Weighted clusters for the SU(4) Heisenberg model on the line graph of the ruby lattice, J = (1, 1, 1, 1)

SU(4) spins, each with four colours, sit on the infinite line graph of the ruby lattice (a site on each of its bonds, with two sites joined if those bonds meet). Its 2D cell has twelve sites (A1 to A6, B1 to B6), and B5(−1,0) is B5 shifted by (−1,0) cells. Each cell's 36 bonds form four symmetry classes:
class 1, J₁ = 1: A1–B1, A1–B2, A2–B5(−1,0), A2–B6, A3–B1, A3–B2, A4–B3, A4–B4(0,1), A5–B3(0,−1), A5–B4, A6–B5, A6–B6(1,0) (making squares)
class 2, J₂ = 1: A1–B3, A1–B6, A2–B1, A2–B3(−1,0), A3–B4, A3–B5, A4–B2, A4–B6(0,1), A5–B1, A5–B5(0,−1), A6–B2, A6–B4(1,0) (making dodecagons)
class 3, J₃ = 1: A1–A2, A1–A4, A2–A5(−1,1), A3–A5, A3–A6, A4–A6(−1,1) (making hexagons)
class 4, J₄ = 1: B1–B4, B1–B6, B2–B3, B2–B5, B3–B5, B4–B6 (making triangles)
H = Σ J Pᵢⱼ counts each bond once. Pᵢⱼ swaps two sites' colours. Bound the ground-state energy per site, e.

Bounds are rounded outwards (lower ones down, upper ones up), and a tiny safety margin can shift even round values. Unless stated otherwise, gaps and percentages come from the printed numbers.

Let p₁, p₂, p₃, p₄ be the means of ⟨P⟩ over each class. Then e = p₁ + p₂ + 0.5 p₃ + 0.5 p₄. The contents of Young diagrams with at most four rows show 2p₁ + 2p₂ + 2p₃ ≥ −3 on a six-arm star (A1, A2, A4, B1, B2, B3, B6) and 2p₁ + 2p₂ + 2p₄ ≥ −3 on a six-arm star (B1, A1, A2, A3, A5, B4, B6). Multiplying by 0.25 and 0.25 and summing gives e ≥ −1.5000.

Any state bounds e from above. These repeat a unit along the given cell vectors, perhaps with commuting or disjoint gates on top, so that interval arithmetic can evaluate them on the infinite lattice.
optimized unit | repeated by | e ≤
twelve unentangled spins | (1,0) (0,1) | 10⁻⁶
one 8-site and one 4-site cluster | (1,0) (0,1) | −0.9195
one 8-site and one 4-site cluster joined by five 2-site gates | (1,0) (0,1) | −0.9195

For Anderson's cluster bound, spread one cell's total couplings, 12 for p₁, 12 for p₂, 6 for p₃ and 6 for p₄, over the matching terms in a cluster, to make an operator W. Averaged over its symmetry copies, ⟨W⟩ = 12e in the ground state, so e ≥ λ/12 for its lowest eigenvalue λ. The weights can be tuned, and other terms added with weights that cancel over equivalent places, since neither changes that average. These are four of 28 clusters tried with tuned weights, each the best trade-off of bound and simplicity in its size range, except III, picked as a weaker contrast:
I, a class-2 bond with four of its eight neighbours: A1, B3, B2, A4, B1, B6
II, a triangle with five of its ten neighbours: A1, A2, B6, B1, B4, A6(−1,0), B5(−1,0), B3(−1,0)
III, a class-4 bond with four of its seven neighbours and two further sites: B1, B4, A3, A5, A2, A6(−1,0), B2(−1,0), B3(−1,0)
IV, a triangle with seven of its ten neighbours: A1, A2, B6, B1, B4, A6(−1,0), A4(0,−1), B5(−1,0), B3(−1,0), A5(−1,1)

The table has certified lower bounds on e, with the number of free weights in brackets. The gap is from a row's best bound to the best trial state's energy, relative to 1.6695, that state's depth below the infinite-temperature energy 0.75.
cluster | sites | bonds by class | equal weights | tuned weights | added pair terms | added three-site terms | gap | seconds
I | 6 | 3+3+1+2 | −2.3046 | −2.0001 (5) | −2.0001 (6) | −2.0001 (12) | 65% | 0.4
II | 8 | 5+4+1+4 | −2.1021 | −1.7678 (10) | −1.7314 (15) | −1.6872 (37) | 46% | 2
III | 8 | 2+6+1+2 | −2.6317 | −2.2425 (3) | −2.2271 (4) | −2.2088 (8) | 77% | 0.9
IV | 10 | 7+6+3+4 | −1.9042 | −1.4852 (16) | −1.4682 (28) | not run | 33% | 10
On IV, tuned weights close 43% of the gap from −1.9042 and added pair terms 1.7%. The 6 sites of I beat the 8 of III by 0.2087.

Number the sites of II from 1 to 8. Each row's terms share its weight evenly.
for | terms | equal weight | mean in a ground state of that W | tuned weight
p₁ | 1–4 | 2.4 | −0.940 | 0.75
p₁ | 2–3 | 2.4 | −0.459 | 5.61
p₁ | 2–7 | 2.4 | −0.287 | 4
p₁ | 3–6 | 2.4 | −0.396 | 1.4
p₁ | 6–7 | 2.4 | −0.826 | 0.24
p₂ | 1–3 | 3 | −0.722 | 2.5
p₂ | 2–4 | 3 | −0.765 | 5.59
p₂ | 2–8 | 3 | −0.497 | 4.26
p₂ | 5–6 | 3 | −0.979 | −0.35
p₃ | 1–2 | 6 | −0.936 | 6
p₄ | 3–4 | 1.5 | −0.894 | −0.03
p₄ | 3–5 | 1.5 | −0.481 | 3.6
p₄ | 4–5 | 1.5 | −0.151 | 2.48
p₄ | 7–8 | 1.5 | −0.968 | −0.05
Equal weights let p₁ be −0.940 on 1–4 but −0.287 on the equivalent 2–7. Tuning gives these two terms the weights 0.75 and 4.0, and both means become −0.450 in a mixture of the tuned W's lowest states. For the Young diagrams [3,2,2,1], [2,2,2,2], [3,3,1,1], [4,2,1,1], [5,1,1,1], W's lowest levels are −21.2206, −21.2150, −21.0494, −20.8202, −19.7808, and no other sector goes below the least of them. With these rounded weights, interval Cholesky factorization proves W ≥ −21.2207, so e ≥ −1.7684. The table's −1.7678 comes from a separate certificate, with the weights tuned to seven decimals.

That optimum still tells apart operators that the lattice makes equivalent. Added terms equalize the sets (a) and (b) in turn.
set | added terms | mean just before its turn | weight
(a) | P on 1–5 | 0.434 | 0.72
(a) | P on 2–5 | 0.444 | 0.44
(a) | P on 4–6 | 0.069 | −0.6
(a) | P on 6–8 | −0.066 | −0.56
(b) | P on 3–8 | 0.236 | 0.46
(b) | P on 4–7 | 0.146 | 0.17
(b) | P on 5–7 | −0.334 | −0.63
The 14 earlier weights are now 0.7, 4.84, 3.87, 1.81, 0.78, 1.93, 5.33, 4.28, 0.46, 6, 0.94, 2.36, 2.31, 0.39. With this rounding, W ≥ −20.7835, so e ≥ −1.7320, a gain of 0.0364. With unrounded weights, the two steps bring 45% and 55% of the gain. The table's −1.7314 comes from a separate certificate, with the weights tuned to seven decimals.

The best lower bound is the table's entry for IV with added pair terms, whose certificate isn't printed. So −1.4682 ≤ e ≤ −0.9195, which is 0.9195 to 1.4682 below the unentangled state's 0.
uncertified mean | optimum of cluster IV | best trial state | difference × coefficient in e
p₁ | −0.4499 | −0.2656 | 0.1843
p₂ | −0.4750 | −0.2656 | 0.2094
p₃ | −0.5388 | −0.1667 | 0.1861
p₄ | −0.5475 | −0.6099 | −0.0312
The last column adds up to 0.5486, which differs from cluster IV's gap of 0.5487 owing to rounding.

Retuning cluster II, without added terms, at other values of J₃ gives these bounds, beside its uncertified means:
J₃ | e ≥ | p₁ | p₂ | p₃ | p₄
0.25 | −1.4887 | −0.52 | −0.71 | −0.17 | −0.49
0.5 | −1.5418 | −0.48 | −0.60 | −0.68 | −0.57
0.75 | −1.6470 | −0.45 | −0.53 | −0.94 | −0.61
1.25 | −1.8909 | −0.45 | −0.51 | −0.99 | −0.62
1.5 | −2.0147 | −0.45 | −0.51 | −0.99 | −0.62
2 | −2.2630 | −0.45 | −0.50 | −0.99 | −0.62